Two-sided bounds on the two lowest P° levels of charges −3, −2, +4 with masses 1, 2, ∞

Particles 1, 2 and 3 have charges −3, −2, +4 and masses 1, 2, ∞, and move in continuous space. With ħ = 1,
H = p₁²/2 + p₂²/4 − 12/r₁ − 8/r₂ + 6/r₁₂,
where r₁ and r₂ are measured from particle 3.
The P° sector has L = 1 and odd parity. Its continuum starts at E∞ = −72, the 1s energy of the pair (1, 3). Enclose its lowest levels E₁ ≤ E₂, relative to the binding energies Bₖ = E∞ − Eₖ.

Bounds and the final ranges are rounded outwards (lower ends down, upper ends up). Gaps, shortfalls and percentages in the text come from the printed numbers, unless stated otherwise.

Dropping the repulsion. Removing the positive term 6/r₁₂ lowers every level and leaves the hydrogenic energies −72/n₁² − 64/n₂², of which those with both particles above 1s lie in the continuum. So E₁ ≥ −88.000 (1s2p), E₂ ≥ −82.000 (2p1s), E₃ ≥ −79.112 (1s3p) and E₄ ≥ −76.000 (1s4p). Particle 1's orbital is named first. The radial functions begin 1s ∝ exp(−12r₁), 2p ∝ r₁ exp(−6r₁), 2p ∝ r₂ exp(−8r₂), 1s ∝ exp(−16r₂), 3p ∝ r₂(1 − (8/3)r₂) exp(−(16/3)r₂) and 4p ∝ r₂(1 − 4r₂ + 3.2r₂²) exp(−4r₂).

Bazley's projection. Part of the repulsion can be put back: summed over the lowest j of these states, Cauchy–Schwarz gives 1/r₁₂ ≥ Σ |m⟩(D⁻¹)ₘₙ⟨n| with Dₘₙ = ⟨m|r₁₂|n⟩. For 1s2p, 2p1s, 1s3p and 1s4p,
D ≈ [0.339, −0.00970, −0.104, −0.0428; −0.00970, 0.428, −0.00423, −0.00256; −0.104, −0.00423, 0.793, −0.232; −0.0428, −0.00256, −0.232, 1.44],
6D⁻¹ ≈ [18.7, 0.456, 2.74, 0.998; 0.456, 14.0, 0.153, 0.0632; 2.74, 0.153, 8.34, 1.43; 0.998, 0.0632, 1.43, 4.43],
whose diagonal keeps 83%, 79%, 81% and 76% of their mean repulsions 22.6, 17.8, 10.3 and 5.83. Adding such a matrix, unrounded, to the j energies and diagonalizing gives the bounds below, for some of the j tried. States left out keep their energies, and are named in brackets where they set a bound.
j | up to | E₁ ≥ | E₂ ≥ | E₃ ≥
1 | 1s2p | −82.000 (2p1s) | −79.112 (1s3p) | −76.000 (1s4p)
2 | 2p1s | −79.112 (1s3p) | −76.000 (1s4p) | −74.560 (1s5p)
3 | 1s3p | −76.000 (1s4p) | −74.560 (1s5p) | −73.778 (1s6p)
4 | 1s4p | −74.560 (1s5p) | −73.778 (1s6p) | −73.307 (1s7p)
7 | 1s7p | −73.144 | −73.000 (1s8p) | −72.791 (1s9p)
10 | 1s10p | −73.144 | −72.529 (1s11p) | −72.485
11 | 1s11p | −73.144 | −72.485 | −72.445 (1s12p)
13 | 1s13p | −73.144 | −72.485 | −72.327 (1s14p)
14 | 1s14p | −73.144 | −72.485 | −72.285 (1s15p)
15 | 1s15p | −73.144 | −72.485 | −72.267
16 | 1s16p | −73.144 | −72.485 | −72.267

Temple and Lehmann. Take the bound on E₃ as ρ = −72.267. No level lies between E₂ and ρ, so (H − E₂)(H + 72.267) ≥ 0. Any ψ with ⟨H⟩ < −72.267 and variance σ² then gives E₂ ≥ ⟨H⟩ − σ²/(−72.267 − ⟨H⟩). Temple's bound uses the second Rayleigh–Ritz function, and Lehmann's the function that maximizes the right-hand side, among
ψ = [w₂P(Ω) + w₁P(Ω − 2)] exp(−12r₁ − 1.2r₂) + [w₁P(Ω − 1) + w₂P(Ω − 2)] exp(−1.5r₁ − 16r₂) + [w₂P(Ω − 2) + w₁P(Ω − 3)] exp(−14r₁ − 14r₂),
where wⱼ = xⱼ + iyⱼ, and each P(n) is any polynomial of degree n in r₁, r₂, r₁₂ (absent for n < 0). For φ = w₂ exp(−12r₁ − 1.2r₂), with θᵢ the angle at particle i,
Hφ/φ ≈ −72.36 − 6.8/r₂ + 6/r₁₂,
[H, r₁₂]φ/φ ≈ −2/r₁₂ + 12 cos θ₁ + 0.6 cos θ₂ + 0.5w₁/(w₂r₁₂),
so a factor 1 + 4r₁₂ cancels φ's pole at r₁₂ = 0. The table gives the Ritz upper bound, that function's variance, the two lower bounds, and the gap from Lehmann to Ritz.
Ω | terms | Ritz | σ² | Temple | Lehmann | gap/B₂ | seconds
1 | 5 | −72.438 | 0.410 | −74.9 | −72.79 | 0.77 | 0.01
2 | 17 | −72.4477 | 0.696 | −76.3 | −72.542 | 0.21 | 0.03
3 | 43 | −72.4519 | 0.431 | −74.8 | −72.486 | 0.075 | 0.09
4 | 89 | −72.4540 | 0.154 | −73.28 | −72.483 | 0.064 | 0.3
5 | 161 | −72.4546 | 0.0388 | −72.67 | −72.478 | 0.051 | 1
6 | 265 | −72.4547 | 0.00785 | −72.497 | −72.467 | 0.027 | 3
At Ω = 2, by the unrounded values, Lehmann gives up about 0.057 in ⟨H⟩ to cut σ² from 0.696 to 0.0186. Interval arithmetic certifies −72.467 ≤ E₂ ≤ −72.4547, and the upper bound gives the scale B₂ ≈ 0.4547.

A certificate of 9 terms:
ψ = (1 + 0.62r₁₂ + 13r₂² − 3.8r₁r₂ + 3.8r₁r₁₂ − 0.15r₁₂² − 6.7r₂³ + 1.8r₁r₂² − 1.8r₁r₂r₁₂) w₂ exp(−12r₁ − 1.2r₂)
has ⟨H⟩ ≈ −72.3390 and σ² ≈ 0.0106. Subtracting 0.0106/0.072 gives E₂ ≥ −72.487, which is 0.071 B₂ short of the upper bound. Refitting without each term in turn, with unrounded coefficients, multiplies the shortfall by 1.0, 1.1, 2.4, 1.1, 1.1, 1.1, 5.2, 1.1, 1.1. With so few terms the bound is still weaker than Bazley's −72.485.

Uncertified moments of three trial functions for E₂, where a cusp is the mean logarithmic slope of ψ at contact:
function | Ritz, Ω = 2 | Lehmann, Ω = 2 | Ritz, Ω = 6
⟨r₁⟩ | 0.1250 | 0.1250 | 0.1251
⟨r₂⟩ | 3.085 | 4.405 | 3.044
⟨r₁₂⟩ | 3.089 | 4.407 | 3.048
⟨1/r₁₂⟩ | 0.4439 | 0.2466 | 0.4604
cusp in r₁ (Kato's value: −12) | −12.00 | −12.00 | −12.00

Level 1. The lower bound on E₂ now serves as ρ = −72.467, with
ψ = [w₂P(Ω) + w₁P(Ω − 2)] exp(−12r₁ − 4.1r₂) + [w₁P(Ω − 1) + w₂P(Ω − 2)] exp(−5.1r₁ − 16r₂) + [w₂P(Ω − 2) + w₁P(Ω − 3)] exp(−14r₁ − 14r₂). Its first term has Hφ/φ ≈ −76.2025 − 3.9/r₂ + 6/r₁₂.
Ω | terms | Ritz | σ² | Temple | Lehmann | gap/B₁ | seconds
0 | 1 | −72.0 | 30.0 | – | – | – | 0.01
1 | 5 | −72.813 | 3.108 | −81.8 | −81.5 | 8.4 | 0.01
2 | 17 | −72.989 | 1.256 | −75.4 | −73.81 | 0.80 | 0.02
3 | 43 | −73.024 | 0.266 | −73.51 | −73.16 | 0.13 | 0.06
4 | 89 | −73.031 | 0.0536 | −73.127 | −73.043 | 0.012 | 0.2
5 | 161 | −73.03223 | 0.00834 | −73.047 | −73.03320 | 9.4e-4 | 0.7
6 | 265 | −73.03237 | 0.00126 | −73.0346 | −73.03248 | 1.1e-4 | 2
Up to Ω = 0 the Ritz value exceeds −72.467, so no lower bound is given. At Ω = 2, by the unrounded values, Lehmann gives up about 0.025 in ⟨H⟩ to cut σ² from 1.256 to 0.419. So −73.03248 ≤ E₁ ≤ −73.03237, and the upper bound gives the scale B₁ ≈ 1.032.

A certificate of 8 terms:
ψ = (r₂ + 0.076r₁₂ − 1.3r₂² − 0.56r₁r₂ + 0.56r₁r₁₂ + 2.1r₂³) w₂ exp(−12r₁ − 4.1r₂) + (0.12 + 0.76r₁₂) w₂ exp(−14r₁ − 14r₂)
has ⟨H⟩ ≈ −72.966 and σ² ≈ 0.303. Subtracting 0.303/0.499 gives E₁ ≥ −73.58, which is 0.53 B₁ short of the upper bound. Refitted without each term in turn, the shortfall grows by factors of 2.6, 1.4, 1.4, 1.7, 1.7, 3.0, 1.2, 1.2. With so few terms the bound is still weaker than Bazley's −73.144.

Where the slack in E₁ is. By quadrature, each range of the larger distance holds these shares of the Ritz function's probability and variance:
max(r₁, r₂) | probability at Ω = 4 | σ² at Ω = 2 | σ² at Ω = 4
below 0.04 | < 0.1% | 1.2% | 11.2%
0.04 to 0.2 | 0.2% | 54.6% | 50.1%
0.2 to 1 | 41.3% | 35.9% | 28.2%
1 to 3 | 58.2% | 8.3% | 9.3%
above 3 | 0.3% | < 0.1% | 1.2%

Lehmann's bound on E₁ at Ω = 4, with other proved values of ρ, each rounded down, and its shortfall from the upper bound −73.03237:
level that ρ bounds, and how | ρ | E₁ ≥ | shortfall/B₁
E₂, Bazley, j = 7 | −73 | −73.28 | 0.24
E₂, Bazley, j = 16 | −72.485 | −73.044 | 0.011
E₂, as above | −72.467 | −73.043 | 0.010

Bazley's slack. At j = 16, with an eigenvector of about 0.771 1s3p − 0.449 1s2p − 0.443 1s4p + 0.087 1s5p + …, the bound E₁ ≥ −73.144 falls short of the best upper bound by 0.11 B₁. By the unrounded bounds, adding the single state 2s2p recovers 4.0% of the shortfall, 2p2s 9.2%, 2s3p 0.031%, 2p3s 3.1%, 2p3d 22% and 3s2p 0.34%. These gains needn't add, and these states together recover 36%.

What follows. Far out, particle 2 feels −2/r and has reduced mass 2, so B = 4/ν² defines an effective quantum number ν. The last 3 columns show how far each lower bound falls short of the best upper one, divided by that level's scale.
k | Bₖ | ν | no repulsion | Bazley | Lehmann
1 | 1.03237 to 1.03248 | 1.968 to 1.969 | 15 | 0.11 | 1.1e-4
2 | 0.4547 to 0.4670 | 2.92 to 2.97 | 21 | 0.067 | 0.027